The monomer–dimer gas on the stacked trellis lattice

The infinite stacked trellis lattice has sites A and B in each cell (r₁,r₂,r₃). The bonds are A–A(1,0,0), A–A(0,0,1), A–B, A–B(−1,0,0), A–B(0,−1,0), B–B(1,0,0), B–B(0,0,1) and their translates, where a bare letter means cell 0. Dimers cover bonds, no two sharing a site, with activity z = 1. Bound the pressure p = lim (ln Z)/N per site.

Bounds are rounded outwards (lower ones down, upper ones up), and the gaps between them come from the printed numbers.

By Heilmann–Lieb the matching polynomial's roots are real, with squares x ≤ 4(7 − 1) = 24. So p is the mean of g(x) = ½ ln(1 + x), whose derivatives alternate in sign. By Godsil, ⟨xᵏ⟩ counts closed walks of length 2k on the tree of self-avoiding paths.

From any site, the paths of 1, 2, … steps number 7, 42, 246, 1414, 8076, and the closed walks of 2, 4, … steps 7, 7² + 7×6 = 91, 7³ + 2×7×42 + 7×6² + 246 = 1429, then 24635 and 449067.
With two rings of 3 bonds per cell, the mean first departs from that on the tree of all non-reversing paths at k = 3: 1435 − 6×2/2 = 1429.

For k = 0, 1, …, the moments mₖ = ⟨xᵏ⟩ begin 1, 7, 91, 1429, 24635, 449067, 8495791, 165046875. The means of (24 − x)xᵏ begin 17, 77, 755, 9661, 142173, 2281817.

A Gauss, Radau or Lobatto rule replaces the spectrum by a few weighted nodes with the same moments up to order K, fixing none, one or both ends of x's range as nodes. The others are the roots of a polynomial that is orthogonal under the weight which vanishes at those ends. The rule integrates a Hermite interpolant of g, whose remainder has one sign, so rules with a node at 0 give lower bounds and the others upper bounds.
K = 1: Lobatto gives (17/24) g(0) + (7/24) g(24), so p ≥ 0.469.
   Gauss gives g(7), so p ≤ 1.040.
K = 2: Radau gives (6/13) g(0) + (7/13) g(13), so p ≥ 0.710.
   Radau gives (289/331) g(77/17) + (42/331) g(24) ≈ 0.747 + 0.204, so p ≤ 0.951.
K = 3: Lobatto gives 0.3811 g(0) + 0.55323 g(755/77) + (287/4372) g(24) ≈ 0 + 0.658 + 0.106, so p ≥ 0.764.
   Gauss, from the roots of 7x² − 132x + 287, gives 0.6755 g((66 − √2347)/7) + 0.3245 g((66 + √2347)/7) ≈ 0.424 + 0.463, so p ≤ 0.887.
K = 4: Radau, from the roots of 861x² − 21203x + 99872, gives 0.2984 g(0) + 0.4881 g(6.345) + 0.2135 g(18.28) ≈ 0 + 0.4866 + 0.3159, so p ≥ 0.802.
   Radau, from the roots of 3453x² − 53051x + 86936, gives 0.59213 g(1.865) + 0.37074 g(13.50) + 0.037130 g(24) ≈ 0.312 + 0.496 + 0.060, so p ≤ 0.868.
K = 5: Lobatto, from the roots of 86936x² − 1826633x + 7002847, gives 0.26200 g(0) + 0.45423 g(5.045) + 0.26165 g(15.97) + 0.022119 g(24) ≈ 0 + 0.4086 + 0.3704 + 0.0356, so p ≥ 0.814.
   Gauss, from the roots of 14901x³ − 452658x² + 3344612x − 3513935, gives 0.4907 g(1.255) + 0.3597 g(9.650) + 0.1496 g(19.47) ≈ 0.200 + 0.425 + 0.226, so p ≤ 0.851.

Gaps are relative to the last row's midpoint, p ≈ 0.835, and K = 9 is skipped.
K | p ≥ | p ≤ | gap/p
6 | 0.824 | 0.846 | 2.6%
7 | 0.828 | 0.840 | 1.4%
8 | 0.8310 | 0.8381 | 0.85%
10 | 0.8332 | 0.8358 | 0.31%
These rules and 10 exact moments took 2 s. The Mayer series begins 7/2 − 91/4 + 1429/6 − 24635/8 ≈ −2860, with growing terms. Over a range of z, K = 8 gives:
z | p ≥ | p ≤
1/4 | 0.41868 | 0.41886
1/2 | 0.6076 | 0.6091
1 | 0.8310 | 0.8381
2 | 1.080 | 1.102
4 | 1.345 | 1.395
10 | 1.710 | 1.815

The covered share of the sites is ρ = ⟨zx/(1 + zx)⟩. Its derivatives in x alternate too, and the rules without the top node are Padé approximants. These are the first few.
ρ ≤ 7z/(1 + 7z) = 0.8750
ρ ≥ 7z/(1 + 13z) = 0.5000
ρ ≤ (49z + 287z²)/(7 + 132z + 287z²) ≤ 0.7888
ρ ≥ (6027z + 70070z²)/(861 + 21203z + 99872z²) ≥ 0.6240
ρ ≤ (104307z + 1812615z² + 3513935z³)/(14901 + 452658z + 3344612z² + 3513935z³) ≤ 0.7414
K = 10 gives 0.693 ≤ ρ ≤ 0.706. The Bethe approximation, which ignores rings, gives p ≈ 0.8352, and that is not excluded by the bounds. As z → ∞, the upper rule for ½⟨ln x⟩ puts the entropy of close-packed dimers at most 0.6110 per site, where the Brègman–Kahn–Lovász bound ln(7!)/14 is 0.6090.